The Jordan–Wigner solution of the XY model in a field on an open chain of four sites

Each site has a spin ½ with Pauli matrices X, Y, Z, and a string is a product of these. Enclose the lowest eigenvalue E₀ of
  (a) H = −3X₁X₂ − 3X₂X₃ − 3X₃X₄ − 2Y₁Y₂ − 2Y₂Y₃ − 2Y₃Y₄ − 3Z₁ − 3Z₂ − 3Z₃ − 3Z₄
  (b) H = −X₁X₂ − X₂X₃ − X₃X₄ − 3Y₁Y₂ − 3Y₂Y₃ − 3Y₃Y₄ − 2Z₁ − 2Z₂ − 2Z₃ − 2Z₄
  (c) H = −X₁X₂ − X₂X₃ − X₃X₄ − Y₁Y₂ − Y₂Y₃ − Y₃Y₄ − Z₁ − Z₂ − Z₃ − Z₄

Bounds, including intermediate ones, are rounded outwards (lower ones down, upper ones up). Percentages come from the rounded numbers as printed.

(a) Let aⱼ = Z₁⋯Zⱼ₋₁Xⱼ and bⱼ = Z₁⋯Zⱼ₋₁Yⱼ, which all anticommute and square to 1. Then X₁X₂ = ia₂b₁, X₂X₃ = ia₃b₂, X₃X₄ = ia₄b₃, Y₁Y₂ = ia₁b₂, Y₂Y₃ = ia₂b₃, Y₃Y₄ = ia₃b₄, Z₁ = −ia₁b₁, Z₂ = −ia₂b₂, Z₃ = −ia₃b₃, Z₄ = −ia₄b₄. So H = Σ Mⱼₖ iaⱼbₖ. Rotating the a's and the b's separately makes M diagonal, so the levels are Σ ±ε over its singular values ε.

Here M = [[3, −2, 0, 0], [−3, 3, −2, 0], [0, −3, 3, −2], [0, 0, −3, 3]] and MMᵀ = [[13, −15, 6, 0], [−15, 22, −15, 6], [6, −15, 22, −15], [0, 6, −15, 18]], with characteristic polynomial x⁴ − 75x³ + 1335x² − 4150x + 2025. Its roots x = ε² give
  0.77 < ε < 0.78, where it goes from about 18 to −22
  1.78 < ε < 1.79, where it goes from about −6.9 to 72
  4.61 < ε < 4.62, where it goes from about 882 to −106
  7.06 < ε < 7.07, where it goes from about −3306 to 6017
The lowest level is at least −0.78 − 1.79 − 4.62 − 7.07 = −14.26 and at most −14.220.

So −14.260 ≤ E₀ ≤ −14.220, and the gap 2ε to the next level is at least 1.54. The term-by-term bound, −27, is 89% deeper than this lower bound.

(b) Here M = [[2, −3, 0, 0], [−1, 2, −3, 0], [0, −1, 2, −3], [0, 0, −1, 2]] and MMᵀ = [[13, −8, 3, 0], [−8, 14, −8, 3], [3, −8, 14, −8], [0, 3, −8, 5]], with characteristic polynomial x⁴ − 46x³ + 555x² − 1606x + 121. Its roots x = ε² give
  0.27 < ε < 0.28, where it goes from about 6.9 to −1.5
  2.03 < ε < 2.04, where it goes from about −3.0 to 34
  3.64 < ε < 3.65, where it goes from about 96 to −38
  5.33 < ε < 5.34, where it goes from about −908 to 204
The lowest level is at least −0.28 − 2.04 − 3.65 − 5.34 = −11.31 and at most −11.270.

So −11.310 ≤ E₀ ≤ −11.270, and the gap 2ε to the next level is at least 0.54. The term-by-term bound, −20, is 77% deeper than this lower bound.

(c) Here M = [[1, −1, 0, 0], [−1, 1, −1, 0], [0, −1, 1, −1], [0, 0, −1, 1]] and MMᵀ = [[2, −2, 1, 0], [−2, 3, −2, 1], [1, −2, 3, −2], [0, 1, −2, 2]], with characteristic polynomial x⁴ − 10x³ + 23x² − 10x + 1 = (x² − 7x + 1)(x² − 3x + 1). Its roots x = ε² give
  ε² = 7/2 − 3√5/2, so 0.381 < ε < 0.382
  ε² = 7/2 + 3√5/2, so 2.618 < ε < 2.619
  ε² = 3/2 − √5/2, so 0.618 < ε < 0.619
  ε² = 3/2 + √5/2, so 1.618 < ε < 1.619
The lowest level is at least −0.382 − 0.619 − 1.619 − 2.619 = −5.239 and at most −5.235.

So −5.239 ≤ E₀ ≤ −5.235, and the gap 2ε to the next level is at least 0.762. The term-by-term bound, −10, is 91% deeper than this lower bound.